Building Bazley's bound for ¹Σ⁺, ³Σ⁺ and ³Π in BeHeH⁵⁺ (line, R = 0.6 bohr)

Two electrons move in the continuum around fixed nuclei: He, Be and H lie on a line in that order, with spacing R, where R = 0.6. In atomic units Ĥ = h₁ + h₂ + 1/r₁₂, with h = −∇²/2 − 2/r_He − 4/r_Be − 1/r_H. Energies omit the nuclear repulsion, 4/0.6 + 8/0.6 + 2/1.2 ≈ 21.667. The point group is C∞v, of whose rotations about the z axis only multiples of 45° are used to sort the states. In each of the sectors ¹Σ⁺ (totally symmetric), ³Σ⁺ and ³Π (transforming like x), the levels are E₀ ≤ E₁ ≤ …, with each multiplet counted once. Which configurations carry the lower bound on E₀?

Bounds are rounded outwards (lower ones down, upper ones up). Gaps and percentages come from the printed numbers.

The states of h below −1.23 are counted by the eigenvalues above 1 of its Birman–Schwinger kernel. Expanding that in 1950 Sturmians, with a bound on the rest, shows that eigenvalue number 31 is at most 0.922, so there are only 30: 10×σ + 6×π + 3×δ + φ. Gaussian orbitals |i⟩ approximate those, and 6×σ + 3×π + δ more, marked °, allow for correlation. Bounds on their residuals prove h ≥ Σ eᵢ|i⟩⟨i| − 1.23(1 − P), where P projects on all 44. These are the main ones used below, with their radius about the centre of charge, their mean inverse distance from each kind of centre (which shows where they sit) and their e:

orbital | √⟨r²⟩ | ⟨1/r_He⟩ | ⟨1/r_Be⟩ | ⟨1/r_H⟩ | e
1σ | 0.418 | 1.82 | 4.04 | 1.57 | −13.016
2σ | 0.794 | 2.31 | 1.65 | 1.36 | −6.704
1π | 0.964 | 1.15 | 1.36 | 1.03 | −4.990
3σ | 1.19 | 0.93 | 1.46 | 1.31 | −4.694
5σ | 1.9 | 0.83 | 0.73 | 0.64 | −2.762
2π | 1.6 | 0.79 | 0.77 | 0.78 | −2.750
3π | 2.2 | 0.60 | 0.67 | 0.57 | −2.390
6σ | 2.4 | 0.50 | 0.67 | 0.62 | −2.260
9σ | 3.5 | 0.45 | 0.42 | 0.37 | −1.535
6π | 3.9 | 0.36 | 0.39 | 0.35 | −1.392
10σ | 4.2 | 0.31 | 0.39 | 0.36 | −1.329
11σ° | 2.2 | 1.91 | 0.86 | 0.94 | −0.635
12σ° | 2.2 | 0.86 | 1.10 | 1.88 | −0.438
7π° | 2.1 | 0.81 | 1.12 | 1.15 | −0.342
8π° | 1.6 | 1.61 | 1.29 | 0.94 | −0.187
13σ° | 1.8 | 0.91 | 1.64 | 1.34 | −0.144
9π° | 0.84 | 1.47 | 2.55 | 1.34 | 2.133
15σ° | 0.75 | 2.47 | 2.52 | 2.03 | 6.281
16σ° | 0.70 | 1.78 | 5.59 | 1.79 | 7.717

Without repulsion a configuration has its bare energy, the sum of its e. A state with an electron outside P is only known to lie above −13.016 − 1.23 = −14.246, a ceiling on every bound from these orbitals. Bazley's projection restores part of the repulsion: by Cauchy–Schwarz, 1/r₁₂ is at least the operator that is (Q r₁₂ Q)⁻¹ on a set Q of configurations and 0 elsewhere, so that replacement lowers every level. A bound is set either by an eigenvalue of the matrix inside Q or by something left outside. Q starts from the lowest configuration. Each later step adds the lowest one outside if that holds the bound down, and otherwise the one that gains most at that step. The first few give a certificate: with their bare energies D on a diagonal and a rounded matrix M ≥ Q r₁₂ Q, completing squares in D + M⁻¹ − x leaves as many negative ones as there are eigenvalues below x. That is done with the exact M⁻¹ and shown rounded, without terms under 0.0005, and rounding M and x can leave it a little below the table's row for the same configurations. The conclusions use each table's last row, and not these short certificates.

¹Σ⁺ has 16·17/2 (σ⊗σ) + 9·10/2 (π⊗π) + 4·5/2 (δ⊗δ) + 1·2/2 (φ⊗φ) = 192 configurations. From above, 256 correlated Gaussians give −23.6143, which leaves 2.4177 to recover from bare (1σ)².

added to Q | its bare energy | bound set by | E₀ ≥ | recovered
(1σ)² | −13.016 − 13.016 = −26.032 | Q's matrix | −24.143 | 78.1%
1σ 3σ | −13.016 − 4.694 = −17.710 | Q's matrix | −24.066 | 81.3%
1σ 16σ° | −13.016 + 7.717 = −5.299 | Q's matrix | −24.042 | 82.3%
1σ 6σ | −13.016 − 2.260 = −15.276 | Q's matrix | −24.020 | 83.2%
1σ 13σ° | −13.016 − 0.144 = −13.160 | Q's matrix | −23.997 | 84.2%
1σ 10σ | −13.016 − 1.329 = −14.345 | Q's matrix | −23.976 | 85.0%
1σ 12σ° | −13.016 − 0.438 = −13.454 | Q's matrix | −23.958 | 85.8%
all 192 |  | Q's matrix | −23.763 | 93.8%

For the first three, with x = −24.045:

rows of M | rows of M⁻¹, to four decimals | diagonal of D + M⁻¹ − x
0.530  −0.164  −0.053 | 2.0033  0.3074  0.2142 | 0.0163
−0.164  1.135  −0.095 | 0.3074  0.9395  0.1670 | 7.2745
−0.053  −0.095  0.632 | 0.2142  0.1670  1.6253 | 20.3713

The quadratic form is about 20.371(v₃ + 0.011v₁ + 0.008v₂)² + 7.273(v₂ + 0.042v₁)² + 0.0012v₁². Outside Q nothing is below 1σ 2σ at −19.720, so E₀ ≥ −24.045, against the table's −24.042.

³Σ⁺ has 16·15/2 (σ⊗σ) + 9·8/2 (π⊗π) + 4·3/2 (δ⊗δ) = 162 configurations. From above, 256 correlated Gaussians give −18.4707, which leaves 1.2493 to recover from bare 1σ 2σ.

added to Q | its bare energy | bound set by | E₀ ≥ | recovered
1σ 2σ | −13.016 − 6.704 = −19.720 | Q's matrix | −18.624 | 87.7%
2σ 3σ | −6.704 − 4.694 = −11.398 | Q's matrix | −18.600 | 89.7%
1σ 5σ | −13.016 − 2.762 = −15.778 | Q's matrix | −18.582 | 91.1%
1σ 15σ° | −13.016 + 6.281 = −6.735 | Q's matrix | −18.577 | 91.5%
1σ 9σ | −13.016 − 1.535 = −14.551 | Q's matrix | −18.572 | 91.9%
1σ 11σ° | −13.016 − 0.635 = −13.651 | Q's matrix | −18.566 | 92.4%
1σ 12σ° | −13.016 − 0.438 = −13.454 | Q's matrix | −18.561 | 92.8%
all 162 |  | Q's matrix | −18.486 | 98.8%

For the first three, with x = −18.584:

rows of M | rows of M⁻¹, to four decimals | diagonal of D + M⁻¹ − x
0.913  −0.178  −0.181 | 1.1424  0.1318  0.1080 | 0.0064
−0.178  1.494  0.060 | 0.1318  0.6854  −0.0094 | 7.8714
−0.181  0.060  1.842 | 0.1080  −0.0094  0.5538 | 3.3598

The quadratic form is about 7.871(v₂ + 0.017v₁ − 0.001v₃)² + 3.360(v₃ + 0.032v₁)² + 0.0007v₁². Outside Q nothing is below 1σ 3σ at −17.710, so E₀ ≥ −18.584, against the table's −18.582.

³Π has 16·9 (σ⊗π) + 9·4 (π⊗δ) + 4·1 (δ⊗φ) = 184 configurations. From above, 256 correlated Gaussians give −16.8812, which leaves 1.1248 to recover from bare 1σ 1π.

added to Q | its bare energy | bound set by | E₀ ≥ | recovered
1σ 1π | −13.016 − 4.990 = −18.006 | Q's matrix | −17.019 | 87.7%
1σ 3π | −13.016 − 2.390 = −15.406 | Q's matrix | −16.993 | 90.1%
1π 3σ | −4.990 − 4.694 = −9.684 | Q's matrix | −16.981 | 91.1%
1σ 7π° | −13.016 − 0.342 = −13.358 | Q's matrix | −16.973 | 91.8%
1σ 6π | −13.016 − 1.392 = −14.408 | Q's matrix | −16.960 | 93.0%
1σ 9π° | −13.016 + 2.133 = −10.883 | Q's matrix | −16.951 | 93.8%
1σ 8π° | −13.016 − 0.187 = −13.203 | Q's matrix | −16.948 | 94.1%
all 184 |  | Q's matrix | −16.896 | 98.7%

For the first three, with x = −16.983:

rows of M | rows of M⁻¹, to four decimals | diagonal of D + M⁻¹ − x
1.014  −0.267  −0.139 | 1.0334  0.1316  0.0918 | 0.0104
−0.267  2.084  0.019 | 0.1316  0.4966  0.0058 | 2.0736
−0.139  0.019  1.537 | 0.0918  0.0058  0.6589 | 7.9579

The quadratic form is about 7.958(v₃ + 0.012v₁ + 0.001v₂)² + 2.074(v₂ + 0.063v₁)² + 0.0010v₁². Outside Q nothing is below 1σ 2π at −15.766, so E₀ ≥ −16.983, against the table's −16.981.

Taking out of the full Q every configuration with an orbital of one symmetry lowers the bounds by:

orbitals | ¹Σ⁺ | ³Σ⁺ | ³Π
σ | 2.269 (to bare (1σ)²) | 1.234 (to bare 1σ 2σ) | 1.110 (to bare 1σ 1π)
π | 0.072 | 0.014 | 1.110 (to bare 1σ 1π)
δ | 0.002 | under 0.001 | 0.013
φ | under 0.001 | unused | under 0.001

The full bounds took 24 s. In the vector that attains each (uncertified), the slack comes from the projected repulsion and from replacing h by e. Those two parts reach from the unrounded bound up to that vector's own true energy, and so need not add up to the gap to the Gaussians' upper bound. That gap is also given relative to the ionization energy (the ion's ground energy, from a separate trial function, less this level's upper bound: −13.014 + 23.614 = 10.600 for ¹Σ⁺, −13.014 + 18.470 = 5.456 for ³Σ⁺, −13.014 + 16.881 = 3.867 for ³Π).

sector | leading weights | true − projected repulsion | ⟨h₁ + h₂⟩ − bare | gap
¹Σ⁺ | (1σ)² 0.991, 1σ 3σ 0.0045, 1σ 2σ 0.0010 | 2.3397 − 2.1858 = 0.1539 | 0.0071 | 0.1487 (1.4%)
³Σ⁺ | 1σ 2σ 0.994, 1σ 5σ 0.0026, 2σ 3σ 0.00059 | 1.2173 − 1.2051 = 0.0122 | 0.0054 | 0.0153 (0.28%)
³Π | 1σ 1π 0.987, 1σ 3π 0.0095, 1σ 7π° 0.0010 | 1.0788 − 1.0666 = 0.0122 | 0.0056 | 0.0148 (0.38%)